Is there a gap in a qubit chain with the move 001 ↔ 100?

Each site of an infinite chain has the states |0⟩, |1⟩, and H = Σhᵢ, where hᵢ acts on 3 consecutive sites as P₁ + (1/2)P₂, with orthogonal projectors on
P₁: |001⟩ + 2|100⟩
P₂: the span of |010⟩, |101⟩
Bound Δ, the infimum of the positive spectrum over all finite defects and domain walls between zero-energy states.

All bounds are rounded outwards (lower ones down, upper ones up). The percentage width comes from the printed bounds, as does the percentage after “at least”, which is rounded down.

The moves conserve the count N(1). Up to period 3, the repeating patterns on which no term acts are 0 and 1.

Upper bounds. H maps a finite defect in such patterns only to other shapes and positions of it, and any positive level among these is at least Δ (z is the Bloch phase per step, tried at ±1). A search of hundreds of defects for low levels gave these examples:
- …000 1 000… only hops, in steps of 2. On it 10H = 15 + 4z + 4z⁻¹. At z = −1 this is 7/10.
- …111 00 111… only hops, in steps of 1. On it 5H = 5 + 2z + 2z⁻¹. At z = −1 this is 1/5.
- …000 111… reaches more than 1000 shapes. Keeping 3, 10, 40, 200, 1000 of them, always adding the narrowest neighbour (widths up to 4, 7, 10, 13, 17), and minimizing ⟨H²⟩/⟨H⟩, which ignores zero modes, gives Δ ≤ 0.222, 0.0870, 0.07819, 0.077825, 0.077815.

On 4 sites, h₁+h₂ splits the strings on which it acts into connected classes:
0001 0100: [[2,4], [4,13]]/10, characteristic polynomial 10x² − 15x + 1, eigenvalues (15 − √185)/20, (15 + √185)/20
0010 1000: [[7,4], [4,8]]/10, characteristic polynomial 10x² − 15x + 4, eigenvalues (15 − √65)/20, (15 + √65)/20
0011 1001 1100: [[1,2,0], [2,5,2], [0,2,4]]/5, eigenvalues 0, 3/5, 7/5
0101 (and 1 more with this spectrum): 1
1011 (and 1 more with this spectrum): 1/2

On 5 sites, h₁+h₂+h₃ has these classes:
00001 00100 10000 (and 2 more with this spectrum): [[2,4,0], [4,15,4], [0,4,8]]/10, characteristic polynomial 50x³ − 125x² + 67x − 4, eigenvalues 0.0681, 0.664, 1.77
00010 01000: [[7,4], [4,13]]/10, eigenvalues 1/2, 3/2
00101 10001 10100: [[6,2,0], [2,5,2], [0,2,9]]/5, eigenvalues 3/5, 7/5, 2
00111 10011 11001 11100: [[1,2,0,0], [2,5,2,0], [0,2,5,2], [0,0,2,4]]/5, characteristic polynomial x(x − 1)(25x² − 50x + 17), eigenvalues 0, (5 − 2√2)/5, 1, (5 + 2√2)/5
01010 (and 1 more with this spectrum): 3/2
01011 (and 1 more with this spectrum): 1
01101 (and 4 more with this spectrum): 1/2

Lower bounds. Let εₘ be the least nonzero level of m consecutive terms with open ends. Terms more than 2 apart commute, so their products are ≥ 0, and ‖h‖ ≤ 1. Squaring the block and adding its translates, as Knabe did, then gives Δ ≥ (mεₘ − 2²)/(m − 2), which no length below makes positive. More flexibly, a semidefinite program makes Σᵢⱼhᵢhⱼ/(m − |i − j|) − γΣhᵢ/m + Y⊗1 − 1⊗Y ≥ 0 on the block, where Y acts on the excited states of m − 1 terms, within each class of strings that they connect. Over all translates Y cancels and only distant products are missing, so H² ≥ γH and Δ ≥ γ.
m | largest matrix | εₘ ≥ | in the class of | unknowns in Y | γ | seconds
3 | 4 | 0.0681 | 00001 | 13 | fails (≈ −0.54) | 0.03
4 | 6 | 0.0141 | 001110 | 42 | 0.0708 | 0.1
5 | 10 | 0.00330 | 0011110 | 118 | 0.0757 | 0.3
6 | 15 | 0.000807 | 00111110 | 320 | 0.07740 | 0.5
7 | 21 | 0.000200 | 001111110 | 866 | 0.07767 | 1
8 | 35 | 0.00004 | 0011111110 | 2366 | 0.077759 | 6
9 | 56 | 0.00001 | 00111111110 | – | not run | 0.3

What mattered at m = 7. Each version of that inequality is limited by a worst block state (uncertified), whose products at distance 0, 1, … add up to about the best γ, in units of its energy. With Y = 0 it has ≈0, <1, 1, 8, 39, ≈0, 52% of its energy on successive terms, whereas Y forces equal shares.
version | % of its energy in the leading parts of h | products by distance | γ
Y = 0 | P₂: 52, P₁: 48 | 0.740, −0.200, −0.792, ≈0, ≈0, ≈0, ≈0 | none
no products beyond distance 2 | P₂: 64, P₁: 36 | 0.6803, −0.4920, −0.1240 | 0.0642
full | P₂: 60, P₁: 40 | 0.6994, −0.5267, −0.1059, 0.0085, 0.0014, 0.0007, 0.0002 | 0.07767

So 0.077759 ≤ Δ ≤ 0.077815, a width of 0.072% of the upper bound. The level ε₉ ≤ 0.00002, with ≈0, ≈0, <1, <1, 2, 9, 34, ≈0, 55% of its energy on successive terms, lies at least 99% below Δ: the ends put it inside the bulk gap.